Moment hierarchy for a compass–Heisenberg-type model on the bilayer honeycomb lattice, K = (−1, −1, −1), J = 0.3

Spins 1/2 with Pauli matrices σ = (X, Y, Z) sit on the infinite bilayer honeycomb lattice. Its 2D cell has four sites (A1 to A4), and A4(0,−1) is A4 shifted by (0,−1) cells. Each cell's eight bonds form three symmetry classes:
class 1, K₁ = −1: x-bonds A1–A4, A1–A4(0,−1), A2–A3, A2–A3(0,−1) (in a layer, making chains)
class 2, K₂ = −1: y-bonds A1–A4(−1,0), A2–A3(−1,0) (in a layer, making dimers)
class 3, K₃ = −1: z-bonds A1–A2, A3–A4 (rungs, making dimers)
H = Σ K σᵞᵢσᵞⱼ + J Σ σᵢ·σⱼ counts each bond once, with J = 0.3. Here γ is the bond's own axis. Bound the ground-state energy per site, e.

Bounds and proved ranges are rounded outwards (lower ends down, upper ends up), and a tiny safety margin can shift even round values. Gaps and percentages come from the printed numbers.

Let k₁, k₂, k₃ be the means of ⟨σᵞσᵞ⟩ over each class and c₁, c₂, c₃ those of ⟨σ·σ⟩ over each class. Then e = −k₁ − 0.5 k₂ − 0.5 k₃ + 0.3 c₁ + 0.15 c₂ + 0.15 c₃. One bond is diagonal in Bell states, with levels 0.1, 1.3, −0.7, −0.7. Term by term, e ≥ −2 × 0.7 = −1.4000.

Any state bounds e from above. These repeat a unit along the given cell vectors, perhaps with commuting or disjoint gates on top, so that interval arithmetic can evaluate them on the infinite lattice.
optimized unit | repeated by | e ≤
eight unentangled spins | (2,−1) (0,1) | −1 + 10⁻⁶
eight spins with 16 commuting gates exp(−iθSᶻSᶻ), one a bond, in local axes | (2,−1) (0,1) | −1.0233
one 16-site cluster | (2,0) (0,2) | −1.0240
one 16-site cluster joined by four 4-site gates | (2,−1) (0,2) | −1.0242

The matrix ⟨P†Q⟩ over any list of operators is positive semidefinite in every state. A ground state averaged over symmetries keeps its energy, so entries can be equated under translations and 8 point operations, and many vanish or coincide by spin symmetries and time reversal. Optimizing over the remaining entries, or moments, is a semidefinite program, whose dual certificate is verified in interval arithmetic. The list is centred on A1, with 1 included, and reach is the sum of an operator's sites' distances from the centre, in bonds. For example, with A1, A4, A4(−1,0), A2 as sites 0 to 3, the matrix's real part includes
P \ Q | X₀ | X₁ | X₂ | iZ₀Y₂ | iZ₀Y₃
X₀ | 1 | k₁ | ⟨X₀X₂⟩ | k₂ | ⟨Y₀Y₃⟩
X₁ | k₁ | 1 | ⟨X₁X₂⟩ | 0 | 0
X₂ | ⟨X₀X₂⟩ | ⟨X₁X₂⟩ | 1 | −⟨Z₀Z₂⟩ | 0
iZ₀Y₂ | k₂ | 0 | −⟨Z₀Z₂⟩ | 1 | ⟨Y₂Y₃⟩
iZ₀Y₃ | ⟨Y₀Y₃⟩ | 0 | 0 | ⟨Y₂Y₃⟩ | 1

rung | operators added (how many) | moments | e ≥ | relative gap to −1.0242 | seconds
1 | X, Y, Z to reach 1 (15); H's own bond strings to reach 1 (12) | 21 | −1.0619 | 3.7% | <0.1
2 | X, Y, Z to reach 2 (42); H's own bond strings to reach 3 (48) | 318 | −1.0619 | 3.7% | <0.1
3 | other Pauli strings on bonds to reach 1 (24) | 318 | −1.0379 | 1.3% | 0.1
4 | products of spins two steps apart to reach 2 (135) | 1149 | −1.0298 | 0.55% | 0.7
5 | three-spin products to reach 2 (162) | 1149 | −1.0267 | 0.24% | 0.7
6 | X, Y, Z to reach 3 (87); H's own bond strings to reach 5 (120); other Pauli strings on bonds to reach 3 (96); three-spin products to reach 4 (567) | 6168 | −1.0253 | 0.11% | 39
Three-spin products live on connected triples.

Starting from rung 5's −1.0267, each group of operators is either dropped or extended by one shell, and the extensions' gains were used to choose rung 6:
operators | e ≥ if dropped | next reach (how many) | moments | e ≥ if extended
X, Y, Z | −1.0267 | 3 (87) | 1872 | −1.0264
H's own bond strings | −1.0273 | 5 (120) | 2379 | −1.0261
other Pauli strings on bonds | −1.0267 | 3 (96) | 1851 | −1.0264
products of spins two steps apart | −1.0298 | not run | – | –
three-spin products | −1.0298 | 3 (486) | 1851 | −1.0257
Of the extensions that were run, that of three-spin products gains most, 0.001 or 40% of that rung's gap. Adding other Pauli strings on bonds gained 0.024 at first, but none of that is lost by dropping them now.

Rung 6 raises the −1.4000 found by hand to −1.0253, with a separate certificate that isn't printed. So −1.0253 ≤ e ≤ −1.0242. Diagonalizing 16 sites with periods (2,−1) (0,2) gives an uncertified −1.0250. Minimizing and maximizing a mean under rung 5 and e ≤ −1.0242 bounds it too.
symmetry-averaged mean | rung 6, uncertified | best trial state | proved range
k₁ | 0.966 | 0.970 | 0.928 to 0.982
k₂ | 0.127 | 0.119 | 0.076 to 0.203
k₃ | 0.131 | 0.124 | not run
c₁ | 0.955 | 0.965 | not run
c₂ | −0.729 | −0.746 | not run
c₃ | −0.720 | −0.737 | −0.826 to −0.554

At other values of J, rung 5 and a state with commuting gates, its repeating unit and angles chosen afresh for each row, give these bounds, beside some of the rung's uncertified means:
J | e ≥ | e ≤ | relative gap | c₁ | c₂ | c₃
−0.3 | −1.6973 | −1.6848 | 0.74% | 0.94 | 0.95 | 0.95
−0.1 | −1.3260 | −1.3060 | 1.5% | 0.89 | 0.89 | 0.90
0.1 | −1.0969 | −1.0822 | 1.4% | 0.85 | −0.38 | −0.38
0.5 | −1.0001 | −0.9999 | 0.020% | −0.33 | −0.33 | −0.33
0.7 | −1.2735 | −1.2346 | 3.2% | −1.39 | −0.37 | −0.26
1.1 | −2.2876 | −2.0688 | 11% | −1.36 | −1.41 | −1.47